Raising a 2-RDM bound without knowing the answer: 7 electrons in 6 orbitals of HC≡C···H···NH₂ with H1 1.17 Å from C2 and 1.41 Å from N

The reacting complex HC≡C···H···NH₂, with H1 1.17 Å from C2 and 1.41 Å from N, in a straight line. Bond lengths in Å: N–H6 1.01. We keep 7 electrons in 6 localized ROHF/cc-pVDZ orbitals of the doublet, and freeze the other 16. Filled in the mean field: 1 = σ(N–H6), 2 = sp(N), 3 = σ(H1–C2). Half filled: 4 = p(N). Empty: 5 = σ*(N–H6), 6 = σ*(H1–C2).

H = Σ h_pq E_pq + ½ Σ (pq|rs)(E_pq E_rs − δ_qr E_ps), where E_pq = a_p†a_q + b_p†b_q, and a and b annihilate up and down electrons. Our bounds are for this finite model, defined by these rounded integrals, with h_pq = h_qp, (pq|rs) = (qp|rs) = (rs|pq) and all others zero. Repulsion integrals under 12 were replaced by their mean field. All energies are in millihartree.
h11 = −3654, h22 = −3619, h33 = −2799, h44 = −3307, h55 = −2562, h66 = −2128, h12 = −235, h13 = −23, h14 = 36, h15 = −484, h23 = −146, h24 = 94, h25 = −34, h26 = 207, h34 = 239, h36 = −233, h45 = 2, h46 = −181, h56 = 23
(11|11) = 776, (11|22) = 508, (11|33) = 252, (11|44) = 555, (11|55) = 677, (11|66) = 314, (22|22) = 759, (22|33) = 323, (22|44) = 602, (22|55) = 491, (22|66) = 416, (33|33) = 665, (33|44) = 311, (33|55) = 241, (33|66) = 631, (44|44) = 643, (44|55) = 510, (44|66) = 385, (55|55) = 657, (55|66) = 299, (66|66) = 678
(12|12) = 28, (14|14) = 46, (15|15) = 166, (24|24) = 77, (25|25) = 36, (26|26) = 42, (34|34) = 32, (36|36) = 142, (45|45) = 25, (46|46) = 39
(11|12) = 29, (11|15) = 51, (11|25) = 43, (11|26) = −60, (11|34) = −60, (11|36) = 33, (11|46) = 76, (22|12) = 23, (22|15) = 139, (22|23) = 22, (22|25) = −25, (22|26) = −98, (22|34) = −66, (22|36) = 58, (22|46) = 65, (33|14) = −18, (33|15) = 28, (33|24) = −49, (33|26) = 54, (33|34) = 62, (33|46) = −62, (44|12) = 23, (44|15) = 136, (44|23) = 14, (44|26) = −66, (44|34) = −68, (44|36) = 37, (44|46) = 81, (55|12) = 15, (55|15) = 13, (55|25) = 31, (55|26) = −59, (55|34) = −53, (55|36) = 30, (55|46) = 68, (66|14) = −21, (66|15) = 54, (66|23) = 19, (66|24) = −59, (66|26) = 39, (66|34) = 28, (66|36) = 58, (66|46) = −42
(12|15) = 18, (12|25) = 23, (14|16) = 12, (14|24) = 31, (14|45) = 28, (15|25) = −13, (15|26) = −30, (15|34) = −19, (15|46) = 30, (23|24) = −17, (23|36) = 30, (24|45) = 18, (26|34) = 20, (26|46) = −31, (34|36) = −36, (34|46) = −27, (36|46) = 16

We want a good lower bound on the energy E of the lowest doublet, and will compare with a trial state only at the end. The variational 2-RDM (two-electron reduced density matrix) lower bound, or bootstrap, is a semidefinite program. Its unknowns are the one- and two-body moments (expectation values), and it minimizes ⟨H⟩ under conditions that the true state meets. The moments that it finds, the minimizer, need not be those of any state. They can be taken real, and averaged over spin rotations. For an open shell, averaging over rotations makes the program smaller but the bound weaker. We start with the sum rules ⟨N⟩ = 7, ⟨E_pq N⟩ = 7⟨E_pq⟩ and ⟨S²⟩ = ¾, and with ⟨O†O⟩ ≥ 0 for every O that removes two electrons (the P condition), adds two (Q) or moves one (G). At each step we try further conditions, going on to larger ones, up to a limit, if none gains much. We shortlist them by their results, and from that list keep the cheapest that gains at least half as much as the best.

For orbital 1, say, α1 = a1†a1, β1 = b1†b1, α1′ = 1 − α1, n1 = E11, m1 = 2 − n1, q1 = n1 − 1, S1 is its spin, and s1 projects on single occupation. Numbers are computed in floating point unless they are called proved. Proved bounds are rounded outwards. Unproved energies and gains can be off by 1 in their last digit, as we round them so that they add up. Working uses the printed numbers, an expectation value given without working uses the unrounded moments, and a 0 may be a small number rounded.

Step 1. P, Q and G give −14236.682. We show a few of the moments, rounded, in units of 10⁻⁴.
moment | meaning | minimizer
n5 | electrons in σ*(N–H6) | 257
m1 | holes in σ(N–H6) | 241
m3 | holes in σ(H1–C2) | 186
m1n5 | holes in σ(N–H6) times electrons in σ*(N–H6) | 462
m3n6 | holes in σ(H1–C2) times electrons in σ*(H1–C2) | 311
n5n6 | electrons in σ*(N–H6) times electrons in σ*(H1–C2) | 145
S4·S6 | spin correlation of p(N) and σ*(H1–C2) | −24
S1·S4 | spin correlation of σ(N–H6) and p(N) | 11
S3·S4 | spin correlation of σ(H1–C2) and p(N) | −7
E51² | a pair from σ(N–H6) to σ*(N–H6) | −1924
E63² | a pair from σ(H1–C2) to σ*(H1–C2) | −1575
E52² | a pair from sp(N) to σ*(N–H6) | −768

Erdahl's T1 condition is ⟨O†O + OO†⟩ ≥ 0 for any sum O of products of three annihilators. The three-body terms cancel. T2 is like T1, but for products of a creator followed by two annihilators. The negative eigenvalues of the whole T1 matrix, over spin orbitals, add up to −781 in those units, with most weight on products of the orbitals 145 (16%), 136 (11%), 346 (11%) and 135 (7%). Those of T2 add up to −3434, led by 5†45 (5%), 4†15 (5%), 6†15 (5%) and 5†15 (4%).

To find the numbered tests, we scan thousands of simple inequalities at the minimizer, and pick a few that it breaks, favouring short ones with a large estimated gain.

(1) This tests the amplitude for moving an electron from σ(N–H6) to σ*(N–H6) with the T1 operators u = a1b4a5, v = a1b1a4 and w = a4a5b5, writing (u,v) for ⟨u†v + vu†⟩.
(u,u) = ⟨α1β4α5 + α1′β4′α5′⟩ = ⟨α1′ − α1′β4 − α1′α5 + β4α5⟩ = 120 − 68 − 118 + 67 = 1
(v,v) = ⟨α1β1α4 + α1′β1′α4′⟩ = ⟨α4 + α1′β1′ − α1′α4 − β1′α4⟩ = 5052 + 109 − 61 − 68 = 5032
(w,w) = ⟨α4α5β5 + α4′α5′β5′⟩ = ⟨1 − α4 − α5 − β5 + α4α5 + α4β5 + α5β5⟩ = 10000 − 5052 − 129 − 129 + 68 + 67 + 123 = 4948
(u,v) = ⟨a5†b4†b1a4⟩ = −297
(u,w) = ⟨−a4†b5†b4a1⟩ = 297
(v,w) = ⟨a5†b5†b1a1⟩ = −962
For O = 20u + v − w, (O,O) = 400(1) + 5032 + 4948 + 40(−297) − 40(297) − 2(−962) = −11456, which is impossible.

(2) W = S4·S6 − 3 S3·S6 vanishes unless σ*(H1–C2) has an unpaired electron. If only orbital 4 has one too, W ≥ −¾, and if only 3 has, W ≥ −¾. If both have, W is −½ in the quartet and ½ ± ½√13 in the doublets. So, rounding down, W ≥ −(11/8) s6.
⟨(11/8) s6 + S4·S6 − 3 S3·S6⟩ = (11/8)(14) + (−24) − 3(6) = −22.75, which is impossible.

T2′ extends T2 by letting each of its two squares add its own single annihilators, on any of the same orbitals, to O. Braces limit O to some orbitals. Three sets in braces give the orbitals for each of O's three factors. Doublet or quartet limits O to that spin. We can ask that a few orbitals have a positive reduced density matrix, with only the electron numbers and spins that the other orbitals can complete. Its higher moments are new unknowns, shared with any other condition on those orbitals.
A condition's cost is its number of Lagrange multipliers: one for an equation or inequality, and r(r + 1)/2 for each spin block with r rows, which makes 2034 for P, Q and G. Its least eigenvalue is that of its matrix at the current minimizer, in the moments' units, with a row for each distinct product of operators. Its gain is the rise in the bound when we add it and solve again. A density matrix has a row for each allowed state. Higher moments are chosen to make the least eigenvalue as large as possible, even where kept conditions share them.
To search for good orbitals for a type of condition, we estimate the gains of many choices, solve with up to three of the most promising, and list the best. Other candidates may just take the orbitals of a numbered test. In all we solve with 15 conditions, and list 9.
condition | cost | least eigenvalue | gain
(1) alone | 1 | – | 0.771
(2) alone | 1 | – | 0.060
quartet T1 on {2,3,4,6} | 10 | −12 | 0.275
T1 on {4}{1,5}{1,5} | 11 | −48 | 0.829
density matrix of {3,6} | 15 | −2.0 | 0.110
quartet T2 on {1,4,5} | 45 | −18 | 0.691
T1 on {3}{1,4}{5,6} | 46 | −16 | 0.333
T2′ on {1,5}†{4}{1,5} | 115 | −67 | 1.540
(2) for every choice of orbitals | 120 | – | 0.062
We keep (1) alone, and the bound rises to −14235.911.

Step 2. From here on we mostly pick moments that have changed a lot, or that a test below depends on.
moment | meaning | last minimizer | minimizer
n5 | electrons in σ*(N–H6) | 257 | 245
q4n5 | excess electrons in p(N) times electrons in σ*(N–H6) | 13 | 78
S3·S5 | spin correlation of σ(H1–C2) and σ*(N–H6) | 5 | 15
S4·S5 | spin correlation of p(N) and σ*(N–H6) | 3 | −25
E52 | an electron from sp(N) to σ*(N–H6) | 28 | −30

The negative eigenvalues of T1 add up to −694, led by 346 (13%), 145 (12%), 135 (7%) and 356 (7%). Those of T2 add up to −3528, led by 6†15 (4%), 4†15 (4%), 5†45 (4%) and 6†46 (3%).

(3) The spin of σ(H1–C2) can couple to σ*(N–H6) only while that holds one electron, and S3·S5 is −¾ in a singlet and ¼ in a triplet. So S3·S5 ≤ ¼ s5.
⟨¼ s5 − S3·S5⟩ = ¼(27) − 15 = −8.25, which is impossible.

(4) While σ(H1–C2) holds one electron, the other orbitals have spin 0 or 1, to make ½ in all. Then S3·S = ½(S² + S3² − (S − S3)²) is ¾ or −¼. So S3·S ≤ ¾ s3.
⟨S3·S⟩ = ⟨¾ s3 + S1·S3 + S2·S3 + S3·S4 + S3·S5 + S3·S6⟩ = ¾(43) + (−1) + 6 + (−3) + 15 + 7 ≈ 56
⟨¾ s3 − S3·S⟩ = ¾(43) − 56 = −23.75, which is impossible.

We solve with 21 conditions, and list 11.
condition | cost | least eigenvalue | gain
(4) alone | 1 | – | 0.106
(3) alone | 1 | – | 0.017
(4) for every choice of orbitals | 6 | – | 0.106
(3) for every choice of orbitals | 30 | – | 0.049
quartet T1 on {1,2,3,4,6} | 55 | −11 | 0.193
density matrix of {1,4,5} | 104 | −2.3 | 0.867
T2′ on {1,5}†{4}{1,5} | 115 | −29 | 0.769
density matrices of all pairs | 225 | −4.3 | 0.127
T1 on {2,6}{3,4}{3,4,5,6} | 289 | −16 | 0.970
T2′ on {1,4,6}†{1}{1,4,5} | 297 | −23 | 0.215
quartet T2 on {1,2,4,5} | 300 | −18 | 0.542
We keep the density matrix of {1,4,5}, and the bound rises to −14235.044.

Step 3.
moment | meaning | last minimizer | minimizer
S1·S4 | spin correlation of σ(N–H6) and p(N) | 4 | −8
S4·S5 | spin correlation of p(N) and σ*(N–H6) | −25 | −12
S4·S6 | spin correlation of p(N) and σ*(H1–C2) | −16 | −25
E21 | an electron from σ(N–H6) to sp(N) | 58 | 68
E42n6 | an electron from sp(N) to p(N), times electrons in σ*(H1–C2) | 51 | 58

The negative eigenvalues of T1 add up to −700, led by 145 (12%), 346 (12%), 136 (9%) and 236 (9%). Those of T2 add up to −3237, led by 6†46 (4%), 6†36 (4%), 5†45 (3%) and 5†36 (3%).

(5) This tests the amplitude for moving an electron from sp(N) to p(N) with the T1 operators u = b3a4a6, v = a2b3a6, w = a3b4a6 and x = b2a3a6.
(u,u) = ⟨β3α4α6 + β3′α4′α6′⟩ = ⟨β3′ − β3′α4 − β3′α6 + α4α6⟩ = 94 − 63 − 80 + 45 = −4, which is already impossible
(v,v) = ⟨α2β3α6 + α2′β3′α6′⟩ = ⟨α6 + α2′β3′ − α2′α6 − β3′α6⟩ = 87 + 25 − 35 − 80 = −3, which is already impossible
(w,w) = ⟨α3β4α6 + α3′β4′α6′⟩ = ⟨α3′ − α3′β4 − α3′α6 + β4α6⟩ = 94 − 63 − 75 + 62 = 18
(x,x) = ⟨β2α3α6 + β2′α3′α6′⟩ = ⟨α6 + β2′α3′ − β2′α6 − α3′α6⟩ = 87 + 25 − 30 − 75 = 7
(u,v) = ⟨a4†a2β3′ − a4†a2α6⟩ = 15 − 19 = −4
(u,w) = ⟨−a3†b4†b3a4⟩ = −7
(u,x) = ⟨a4†b3†b2a3⟩ = −8
(v,w) = ⟨a3†b4†b3a2⟩ = −8
(v,x) = ⟨−a2†b3†b2a3⟩ = 2
(w,x) = ⟨b4†b2α3′ − b4†b2α6⟩ = 15 − 9 = 6
For O = 5u + 4v + 2w + x, (O,O) = 25(−4) + 16(−3) + 4(18) + 7 + 40(−4) + 20(−7) + 10(−8) + 16(−8) + 8(2) + 4(6) = −537, which is impossible.

(6) The spin of σ*(H1–C2) can't pair fully with sp(N) and p(N) at once. They have spin j ≤ 1, and its product with a spin ½ is at least −(j + 1)/2. So S6·(S2 + S4) ≥ −s6.
⟨s6 + S2·S6 + S4·S6⟩ = 14 + (−8) + (−25) = −19, which is impossible.

We solve with 17 conditions, and list 10.
condition | cost | least eigenvalue | gain
(5) with any coefficients | 10 | −11 | 0.449
(6) for every choice of orbitals | 60 | – | 0.081
density matrix of {1,2,5} | 104 | −0.98 | 0.754
density matrix of {2,4,6} | 104 | −1.2 | 0.511
T1 on {2,6}{2,3,4}{2,3,6} | 146 | −18 | 1.347
T2′ on {1,5}†{3}{2,6} | 181 | −23 | 0.276
quartet T1 | 210 | −16 | 0.559
T1 on {2,3,4,6} | 220 | −19 | 1.540
T1 on {2,6}{3,4}{3,4,5,6} | 289 | −16 | 1.079
quartet T2 on {2,3,4,6} | 300 | −24 | 0.902
We keep T1 on {2,6}{2,3,4}{2,3,6}, and the bound rises to −14233.697.

Step 4.
moment | meaning | last minimizer | minimizer
m2 | holes in sp(N) | 132 | 99
q4 | excess electrons in p(N) | 125 | 82
s4 | p(N) singly occupied | 9871 | 9914
E51E52 | electrons from σ(N–H6) to σ*(N–H6) and from sp(N) to σ*(N–H6) | 353 | 393
E63E64 | electrons from σ(H1–C2) to σ*(H1–C2) and from p(N) to σ*(H1–C2) | −36 | −88

The negative eigenvalues of T1 add up to −564, led by 145 (15%), 346 (9%), 136 (7%) and 135 (7%). Those of T2 add up to −2563, led by 6†15 (4%), 5†45 (3%), 4†15 (3%) and 6†46 (3%).

(7) This tests the amplitude for moving a pair from σ(N–H6) to σ*(N–H6) with the T1 operators u = a1a5b5, v = a2a5b5, w = a1b1a2 and x = a1a2b2.
(u,u) = ⟨α1α5β5 + α1′α5′β5′⟩ = ⟨α1′ − α1′α5 − α1′β5 + α5β5⟩ = 10
(v,v) = ⟨α2α5β5 + α2′α5′β5′⟩ = ⟨α2′ − α2′α5 − α2′β5 + α5β5⟩ = 98
(w,w) = ⟨α1β1α2 + α1′β1′α2′⟩ = ⟨1 − α1′ − β1′ − α2′ + α1′β1′ + α1′α2′ + β1′α2′⟩ = 9851
(x,x) = ⟨α1α2β2 + α1′α2′β2′⟩ = ⟨1 − α1′ − α2′ − β2′ + α1′α2′ + α1′β2′ + α2′β2′⟩ = 9836
(u,v) = ⟨−a2†a1 + a2†a1α5 + a2†a1β5⟩ = 11
(u,w) = ⟨−a5†b5†b1a2⟩ = −196
(u,x) = ⟨a5†b5†b2a2⟩ = −328
(v,w) = ⟨a5†b5†b1a1⟩ = −906
(v,x) = ⟨−a5†b5†b2a1⟩ = −196
(w,x) = ⟨−b2†b1 + b2†b1α1′ + b2†b1α2′⟩ = −3
For O = 18u + 10v + w + x, (O,O) = 324(10) + 100(98) + 9851 + 9836 + 360(11) + 36(−196) + 36(−328) + 20(−906) + 20(−196) + 2(−3) = −4223, which is impossible.

We solve with 27 conditions, and list 12.
condition | cost | least eigenvalue | gain
(7) with any coefficients | 10 | −13 | 0.441
T1 on {1,2,5} | 37 | −13 | 0.539
density matrix of {1,2,5} | 104 | −0.88 | 0.685
quartet T1 | 210 | −9.1 | 0.107
T1 on {2,3,4,6} | 220 | −12 | 0.193
density matrices of all pairs | 225 | −1.7 | 0.004
quartet T2 on {1,2,4,5} | 300 | −8.9 | 0.212
T2′ on {1,5,6}†{4}{1,2,4,5,6} | 781 | −16 | 0.359
density matrix of {1,2,4,5} | 846 | −0.68 | 1.464
T1 on {1,2,4,5,6} | 875 | −27 | 1.254
quartet T2 on {1,2,4,5,6} | 1275 | −22 | 0.590
T2 on {1,2,4,6}†{1,2,5}{1,4,5} | 1896 | −33 | 0.411
The last addition has cut the gain of T1 on {2,3,4,6} from 1.540 to 0.193. We keep the density matrix of {1,2,4,5}, and the bound rises to −14232.233.

Step 5.
moment | meaning | last minimizer | minimizer
m2 | holes in sp(N) | 99 | 66
q4 | excess electrons in p(N) | 82 | 55
m3n5 | holes in σ(H1–C2) times electrons in σ*(N–H6) | 138 | 163
E63 | an electron from σ(H1–C2) to σ*(H1–C2) | 101 | 93
E65 | an electron from σ*(N–H6) to σ*(H1–C2) | 0 | −21

The negative eigenvalues of T1 add up to −435, led by 136 (10%), 135 (8%), 346 (8%) and 356 (8%). Those of T2 add up to −2075, led by 6†46 (4%), 4†36 (4%), 6†36 (4%) and 5†36 (3%).

(8) This tests the amplitude for moving an electron from σ(N–H6) to sp(N) with the T1 operators u = a1b3a5, v = a1b3a6, w = a1a3b5 and x = a2b3a5.
(u,u) = ⟨α1β3α5 + α1′β3′α5′⟩ = ⟨α5 + α1′β3′ − α1′α5 − β3′α5⟩ = 120 + 27 − 101 − 44 = 2
(v,v) = ⟨α1β3α6 + α1′β3′α6′⟩ = ⟨α6 + α1′β3′ − α1′α6 − β3′α6⟩ = 80 + 27 − 25 − 72 = 10
(w,w) = ⟨α1α3β5 + α1′α3′β5′⟩ = ⟨β5 + α1′α3′ − α1′β5 − α3′β5⟩ = 120 + 26 − 94 − 44 = 8
(x,x) = ⟨α2β3α5 + α2′β3′α5′⟩ = ⟨α5 + α2′β3′ − α2′α5 − β3′α5⟩ = 120 + 14 − 16 − 44 = 74
(u,v) = ⟨a6†a5 − a6†a5α1′ − a6†a5β3′⟩ = −10 − (−1) − (−3) = −6
(u,w) = ⟨−a3†b5†b3a5⟩ = 7
(u,x) = ⟨−a2†a1β3′ + a2†a1α5⟩ = −5 + 22 = 17
(v,w) = ⟨−a6†b3†b5a3⟩ = 0
(v,x) = ⟨a1†a6†a5a2⟩ = 21
(w,x) = 0
For O = 3u + 2v − w − x, (O,O) = 9(2) + 4(10) + 8 + 74 + 12(−6) − 6(7) − 6(17) − 4(0) − 4(21) + 2(0) = −160, which is impossible.

We solve with 8 conditions, and list 5.
condition | cost | least eigenvalue | gain
(8) with any coefficients | 10 | −11 | 0.049
density matrices of all pairs | 225 | −1.4 | 0.002
quartet T2 on {1,2,3,4,6} | 1275 | −15 | 0.519
T2′ on {1,3,5,6}†{3,5,6}{1,3,5,6} | 2646 | −21 | 0.114
all of T1 | 2695 | −27 | 1.248
We keep all of T1, and the bound rises to −14230.985.

Step 6.
moment | meaning | last minimizer | minimizer
m1m3 | holes in σ(N–H6) times holes in σ(H1–C2) | 106 | 48
m3n5 | holes in σ(H1–C2) times electrons in σ*(N–H6) | 163 | 64
n5n6 | electrons in σ*(N–H6) times electrons in σ*(H1–C2) | 159 | 62
E42E63 | electrons from sp(N) to p(N) and from σ(H1–C2) to σ*(H1–C2) | 163 | 192
E43E63 | electrons from σ(H1–C2) to p(N) and from σ(H1–C2) to σ*(H1–C2) | 283 | 297

The negative eigenvalues of T2 add up to −222, led by 6†46 (10%), 6†36 (7%), 4†36 (6%) and 3†34 (5%).

We solve with 12 conditions, and list 7.
condition | cost | least eigenvalue | gain
density matrices of all pairs | 225 | 0.41 | 0.000
density matrix of {2,3,4,6} | 846 | −0.14 | 0.617
quartet T2 on {1,2,3,4,6} | 1275 | −4.2 | 0.120
T2′ on {2,3,4,6}†{3,4,6}{2,3,4,6} | 2646 | −8.2 | 0.319
T2′ on {2,3,4,6} | 2928 | −8.3 | 0.347
quartet T2 | 4095 | −5.9 | 0.168
T2′ on {1,2,3,4,6}†{1,2,3,4,6}{1,2,3,4,5,6} | 20428 | −19 | 1.061
We keep the density matrix of {2,3,4,6}, and the bound rises to −14230.368.

We stop here, at our limit of six steps.

How much is still missing? The bound has risen by 6.314, while the sum of T2's negative eigenvalues, in units of 10⁻⁴, has gone from −3434 to −131. But that sum can't see what T2 itself misses, so a small one doesn't mean a small gap. To know, we need an upper bound.
A configuration lists the number of electrons in each orbital. The upper bound comes from a trial state, here the lowest doublet eigenvector, at −14229.362. Its main configurations, with their weights rounded down, are 222100 97.6%, 022120 0.79%, 220102 0.50%, 122110 0.17%, 221101 0.16%, 212200 0.13%. So the gap was 7.320 and is now 1.006, with 86% of it closed.

These six additions cost 4638. Leaving out each addition in turn would lose 0.000, 0.000, 0.000, 0.369, 0.572 and 0.617. So T1 on {2,6}{2,3,4}{2,3,6}, for one, could now be dropped. For comparison, P, Q and G would leave 2.396 with all of T1 at a cost of 2695, or 0.124 with all of T2′ at a cost of 30201.

For the member of the multiplet with Sz = S, which S₊ annihilates, instead of the average over rotations, P, Q and G alone would cost 5772 and leave an energy gap of 2.372.

For the conditions that we kept, the Lagrange multipliers write H as a constant plus terms with nonnegative expectation values (a sum-of-squares certificate, too long to print). Rounding them and the trial state, checking in exact arithmetic and rounding the result outwards proves −14230.369 ≤ E ≤ −14229.362.
Evaluating the certificate in the trial state shows where the remaining gap is, rounded so as to add up: 0.003 in P, 0.037 in Q, 0.316 in G, 0.053 in the density matrix of {1,2,4,5}, 0.340 in all of T1 and 0.257 in the density matrix of {2,3,4,6}. The other conditions have under 0.001 each.